Sturmian bounds for H₆⁵⁺ as a piece of the triangular lattice

Nuclei 1–6, each of charge 1, are fixed in the xy plane at (0,0), (1,1), (2,2), (3,1), (4,0) and (6,0), with x in units of 0.5 and y in units of 0.5√3. An electron in ℝ³, at distances r₁, …, r₆ from them, has H = −½Δ − 1/r₁ − … − 1/r₆ in atomic units. We enclose its ground energy E.

Bounds are rounded outwards (lower ones down, upper ones up), and the ratios Mv/v up for E's lower bound and down for its upper one. Gaps and percentages of −E come from the printed bounds.

The point group is Cs, and no two sites are equivalent. The table gives the distances Rᵢⱼ, the potential of the other charges Zⱼ, and ⟨H⟩ (rounded up) in each nucleus's own 1s orbital. Distances, overlaps and matrices are shown rounded, but used unrounded.
site | to 1 | to 2 | to 3 | to 4 | to 5 | to 6 | Σ Zⱼ/Rᵢⱼ | 1s energy
1 | 0 | 1 | 2 | 1.73 | 2 | 3 | 2.91 | −3.03
2 | 1 | 0 | 1 | 1 | 1.73 | 2.65 | 3.96 | −3.58
3 | 2 | 1 | 0 | 1 | 2 | 2.65 | 3.38 | −3.27
4 | 1.73 | 1 | 1 | 0 | 1 | 1.73 | 4.15 | −3.74
5 | 2 | 1.73 | 2 | 1 | 0 | 1 | 3.58 | −3.43
6 | 3 | 2.65 | 2.65 | 1.73 | 1 | 0 | 2.67 | −2.82
Site 4 gives E ≤ −3.74, and merging all 6 units of charge gives E ≥ −18.

In the inner product of −½Δ + k²/2, k/rᵢ = Σₙ Pᵢₙ/n, where Pᵢₙ projects on the n² Sturmians of shell n about site i (hydrogen orbitals, all with exponent k). So H ≥ −k²/2 exactly when K = Σ ZᵢPᵢₙ/n is at most k (Birman–Schwinger). Past shell N, replacing 1/n by 1/(N+1) raises K and gives a lower bound on E, while replacing it by 0 gives an upper bound. As Σₙ Pᵢₙ = 1, either leaves a finite matrix.

For N = 1, K ≤ 3 + ½Σ ZᵢPᵢ₁, and that sum's nonzero eigenvalues are those of Mᵢⱼ = S(Rᵢⱼ)Zⱼ, with the overlap S(R) = (1+kR)e^(−kR). For a positive v, the top one lies between the least and greatest (Mv)ᵢ/vᵢ (Collatz–Wielandt). At k = 3.7, S(1) = 0.116, S(1.73) = 0.012, S(2) = 0.0051, S(2.65) = 0.00060 and the rest are under 0.0005. Here are M and a v:
M | 1 | 2 | 3 | 4 | 5 | 6 | v | Mv/v
1 | 1 | 0.116 | 0.005 | 0.012 | 0.005 | <0.001 | 1 | 1.139
2 | 0.116 | 1 | 0.116 | 0.116 | 0.012 | 0.001 | 1 | 1.362
3 | 0.005 | 0.116 | 1 | 0.116 | 0.005 | 0.001 | 1 | 1.244
4 | 0.012 | 0.116 | 0.116 | 1 | 0.116 | 0.012 | 1 | 1.374
5 | 0.005 | 0.012 | 0.005 | 0.116 | 1 | 0.116 | 1 | 1.255
6 | <0.001 | 0.001 | 0.001 | 0.012 | 0.116 | 1 | 1 | 1.130
So K ≤ 3 + 1.374/2 ≤ 3.7, and E ≥ −6.845.
For the upper bound, K ≥ Σ ZᵢPᵢ₁. At k = 2.05, S(1) = 0.393, S(1.73) = 0.131, S(2) = 0.085, S(2.65) = 0.028 and S(3) = 0.015. Here are M and a v:
M | 1 | 2 | 3 | 4 | 5 | 6 | v | Mv/v
1 | 1 | 0.393 | 0.085 | 0.131 | 0.085 | 0.015 | 4 | 2.159
2 | 0.393 | 1 | 0.393 | 0.393 | 0.131 | 0.028 | 7 | 2.059
3 | 0.085 | 0.393 | 1 | 0.393 | 0.085 | 0.028 | 6 | 2.057
4 | 0.131 | 0.393 | 0.393 | 1 | 0.393 | 0.131 | 7 | 2.140
5 | 0.085 | 0.131 | 0.085 | 0.393 | 1 | 0.393 | 5 | 2.137
6 | 0.015 | 0.028 | 0.028 | 0.131 | 0.393 | 1 | 3 | 2.102
So K reaches 2.057 ≥ 2.05, and E ≤ −2.10125.

More shells, with k tuned, give these bounds in interval arithmetic. Only functions invariant under Cs are needed, as the ground state is positive.
N | functions | tail 6/(N+1) | lower | upper | gap/(−E) | time
1 | 6 | 3 | −6.66 | −2.15 | 101% | 30 ms
2 | 24 | 2 | −4.91 | −3.25 | 37% | 20 ms
3 | 60 | 3/2 | −4.58 | −3.96 | 14% | 30 ms
4 | 120 | 6/5 | −4.50 | −4.28 | 4.9% | 40 ms
6 | 336 | 6/7 | −4.464 | −4.424 | 0.90% | 90 ms
8 | 720 | 2/3 | −4.458 | −4.443 | 0.34% | 0.4 s
11 | 1716 | 1/2 | −4.4546 | −4.4491 | 0.12% | 2.7 s
From N = 6 to 11 the gap falls like N^−3.3. The upper bound passes site 4's −3.74 by N = 3. An uncertified Ritz calculation in 294 Gaussians gives −4.4524.

A cut only misprices the weight beyond it. Here, uncertified, are the N = 11 trial state's weights ⟨Pᵢₙ⟩ in percent, the Gaussians' ⟨1/rᵢ⟩ = −∂E/∂Zᵢ, and the same derivative of the N = 2 lower bound.
site | n=1 | 2 | 3 | 4 | 5 | 6 | n>6 | ⟨1/rᵢ⟩ | at N=2
1 | 6.5 | 21.8 | 36.2 | 24.6 | 6.5 | 1.9 | 2.5 | 0.724 | 0.952
2 | 35.9 | 39.4 | 18.3 | 3.9 | 1.3 | 0.4 | 0.8 | 1.22 | 1.52
3 | 19.5 | 38.6 | 30.6 | 7.8 | 1.6 | 0.7 | 1.2 | 0.996 | 1.29
4 | 49.1 | 37.8 | 10.7 | 1.1 | 0.6 | 0.2 | 0.5 | 1.39 | 1.59
5 | 16.0 | 29.4 | 32.4 | 15.9 | 3.4 | 1.3 | 1.6 | 0.899 | 1.05
6 | 2.0 | 8.8 | 22.0 | 29.6 | 21.6 | 8.6 | 7.4 | 0.535 | 0.828
So ⟨−½Δ⟩ ≈ −4.452 + 0.724 + 1.22 + 0.996 + 1.39 + 0.899 + 0.535 ≈ 1.3. Cutting only some sites from 8 shells to 2 drops the lower bound from −4.458 to −4.644 for {6} (4.2% of −E), −4.542 for {1} (1.9%), −4.511 for {5} (1.2%), −4.487 for {3} (0.65%), −4.475 for {2} (0.38%) and −4.466 for {4} (0.18%).

Changing the charge of {6}, at N = 8:
charge | E
0.25 | [−4.0782, −4.0682]
0.5 | [−4.201, −4.189]
0.75 | [−4.327, −4.313]
1 | [−4.458, −4.443]
1.25 | [−4.596, −4.580]
1.5 | [−4.747, −4.729]
E is concave in it, with slope −⟨1/r₆⟩. So the chords from 1 to 0.25 and 1.5 prove 0.48 ≤ ⟨1/r₆⟩ ≤ 0.608.